Electrons at fillings 1/5, 4/11 and 2/3 of the n = 1 Landau level, in a square quantum well

Spin-polarized electrons on the infinite plane are confined to the n = 1 Landau level, with ν particles per flux quantum. Lengths are in magnetic lengths ℓ, and energies in e²/ℓ. The heights z and z′ are averaged over the lowest subband of a well of width 2, with density ∝ sin²(πz/2). The pair potential is v(r) = ⟨1/√(r² + (z − z′)²)⟩, with transform v̂(k) = (2π/k)⟨exp(−k|z − z′|)⟩. The level's form factor is F = 1 − (1/2)x, with x = k². We bound ε, the least interaction energy per particle less the uniform mean field, in this projected model.

Bounds are rounded outwards: lower ones and their terms down, and upper ones (the trial states' energies) up. Gaps and percentages come from the printed numbers.

The guiding centres Rⱼ have a structure factor s = ⟨|Σⱼ exp(ik·Rⱼ)|²⟩/N ≥ 0, averaged over angles and without the mean density's peak. Write x = k² and [f] = ∫s f exp(−x/2) dx. A particle has on average aₘ = 2ν − 2(−1)ᵐ + [Lₘ] ≥ 0 partners of relative angular momentum m, with Laguerre's Lₘ(x). The statistics make aₘ = 0 for even m. Pairs of holes can't be negative in number either, so aₘ ≥ 8 − 4/ν for odd m. With U = (1 − (1/2)x)² v̂/(4π), ε = ε₀ + [U]/2, where ε₀ = −½∫U exp(−x/2) dx = −0.34602, rounded down. Since s ≥ 0, any W ≤ U has [W] ≤ [U]. A certificate is a W whose moment the constraints bound from below. Interval arithmetic proves each inequality for all x > 0.

Those are the pair constraints. For three-fermion operators O, ⟨O†O + OO†⟩ ≥ 0 gives matrix conditions on the same unknowns. T2 is for a pair with odd m and a hole with angular momentum j about it, up to some m + j. Its diagonal is aₘ/4 + [ψ] ≥ 1, where ψ = 2(i!/(i + l)!) xˡ Lᵢ⁽ˡ⁾(x)² exp(−x/2), i = min(m, j) and l = |m − j|. T1 is for three particles, up to some total angular momentum, and starts with 3a₁ + a₃ ≥ 16 − 16/(3ν).

ν = 1/5.
W = 0.1359L₀ + 0.0569L₁ + 0.0784L₂ + 0.0292L₃ + 0.0099L₄ + 0.0028L₅ = 0.3131 − 0.3549x + 0.2534x²/2 − 0.0968x³/6 + 0.0239x⁴/24 − 0.0028x⁵/120 ≤ U

x | 0.5 | 1 | 1.5 | 2 | 4 | 5.7 | 10 | 13.8
U | 0.3033 | 0.0862 | 0.0164 | 0 | 0.1275 | 0.3301 | 0.9702 | 1.599
W | 0.1654 | 0.0697 | 0.0162 | −0.0038 | 0.1192 | 0.3297 | 0.9258 | 1.583

So [W] = 0.2706 − 0.6262ν + 0.0569a₁ + 0.0292a₃ + 0.0028a₅, and ε ≥ −0.34602 + 0.07268 = −0.27334.

ν = 4/11. Use T2 for m = 1 and j = 2, with ψ = x(2 − x)² exp(−x/2). The optimum with pair constraints alone violates it, with a₁/4 + [ψ] = 0.738.
W = 0.0411L₀ + 0.0062L₁ + 0.0338L₂ + 0.0039L₃ + 0.0248ψ = 0.085 − 0.0855x + 0.0455x²/2 − 0.0039x³/6 + 0.0248ψ ≤ U

x | 0.5 | 1 | 1.9 | 4 | 6.7 | 12.6
U | 0.3033 | 0.0862 | 0.0006 | 0.1275 | 0.4674 | 1.397
W | 0.0696 | 0.0366 | 0.0004 | 0.1191 | 0.4667 | 1.384

So [W] = 0.1544 − 0.17ν + 0.0039a₃ + 0.0248(a₁/4 + [ψ] − 1), and ε ≥ −0.34602 + 0.04629 = −0.29973.

ν = 2/3. Use T2 for m = 1 and j = 2, with ψ = x(2 − x)² exp(−x/2). The optimum with pair constraints alone violates it, with a₁/4 + [ψ] = 0.886.
W = 0.0412L₀ + 0.0061L₁ + 0.034L₂ + 0.0039L₃ + 0.0244ψ = 0.0852 − 0.0858x + 0.0457x²/2 − 0.0039x³/6 + 0.0244ψ ≤ U

x | 0.5 | 1 | 1.9 | 4 | 6.8 | 12.3
U | 0.3033 | 0.0862 | 0.0006 | 0.1275 | 0.4816 | 1.347
W | 0.0693 | 0.0364 | 0.0004 | 0.1188 | 0.4815 | 1.345

So [W] = 0.049 + 0.0039(a₃ − 2) + 0.0244(a₁/4 + [ψ] − 1), and ε ≥ −0.34602 + 0.02450 = −0.32152.

Upper bounds come from Hartree–Fock states. Uniform occupation gives νε₀, and each density wave adds its direct energy less its exchange.

State | ν = 1/5 | ν = 4/11 | ν = 2/3
uniform occupation | −0.0692 | −0.1258 | −0.2306
stripes | −0.2214 (period 5.5) | −0.2600 (period 5.1) | −0.3002 (period 5.1)
triangular Wigner crystal | −0.2533 | −0.2681 | −0.3063 (of holes)
triangular crystal of 2-particle bubbles | −0.2082 | −0.2690 | −0.3045 (of holes)
triangular crystal of 3-particle bubbles | – | −0.2478 | −0.2908 (of holes)

Optimized lower bounds follow, first from the pair constraints up to a given m, and last with one group of them left out.

Constraints | ν = 1/5 | ν = 4/11 | ν = 2/3 | Time
s ≥ 0 alone | −0.3461 | −0.3461 | −0.3461 | –
m ≤ 1 | −0.3461 | −0.3461 | −0.3461 | 0.04 s
m ≤ 3 | −0.2833 | −0.3028 | −0.3230 | 0.08 s
m ≤ 5 | −0.2732 | −0.3023 | −0.3227 | 0.06 s
m ≤ 7 | −0.2716 | −0.3018 | −0.3224 | 0.07 s
m ≤ 11 | −0.2716 | −0.3017 | −0.3223 | 0.1 s
m ≤ 15 | −0.2714 | −0.3017 | −0.3223 | 0.1 s
m ≤ 19 | −0.2712 | −0.3016 | −0.3222 | 0.1 s
pairs and T1 to 15 | −0.2712 | −0.3012 | −0.3222 | 0.3 s
pairs and T2 to 4 | −0.2712 | −0.2995 | −0.3215 | 0.2 s
pairs and T2 to 10 | −0.2707 | −0.2940 | −0.3188 | 0.7 s
pairs and T1 to 15 and T2 to 16 | −0.2692 | −0.2912 | −0.3173 | 1.3 s
m ≤ 19 without the statistics' zeros | −0.2713 | −0.3019 | −0.3224 | –
m ≤ 19 without aₘ ≥ 0 | −0.2968 | −0.3069 | −0.3222 | –
m ≤ 19 without hole pairs | – | – | −0.3255 | –

With gaps relative to the best trial state's gain over uniform occupation:
At ν = 1/5, −0.2692 ≤ ε ≤ −0.2533 (8.6%); T1 and T2 close 11% of the gap that pairs leave.
At ν = 4/11, −0.2912 ≤ ε ≤ −0.2690 (16%); T1 and T2 close 32% of the gap that pairs leave.
At ν = 2/3, −0.3173 ≤ ε ≤ −0.3063 (15%); T1 and T2 close 31% of the gap that pairs leave.

The first amplitudes at the relaxations' optima are uncertified, and 0 means under 0.0005.

m | 1 | 3 | 5 | 7
pseudopotential Vₘ | 0.397 | 0.303 | 0.229 | 0.192
ν = 1/5: aₘ with pair constraints | 0 | 0 | 0 | 0.83
with T1 and T2 | 0 | 0 | 0.33 | 1.17
in the best trial state | 0.01 | 0.17 | 0.71 | 1.38
ν = 4/11: aₘ with pair constraints | 0.36 | 0 | 5.04 | 1.64
with T1 and T2 | 0.79 | 0.12 | 2.90 | 1.63
in the best trial state | 1.07 | 0.58 | 1.37 | 1.85
ν = 2/3: aₘ with pair constraints | 2.07 | 2.00 | 4.50 | 2.68
with T1 and T2 | 2.31 | 2.00 | 3.42 | 2.75
in the best trial state | 2.14 | 2.70 | 3.04 | 2.76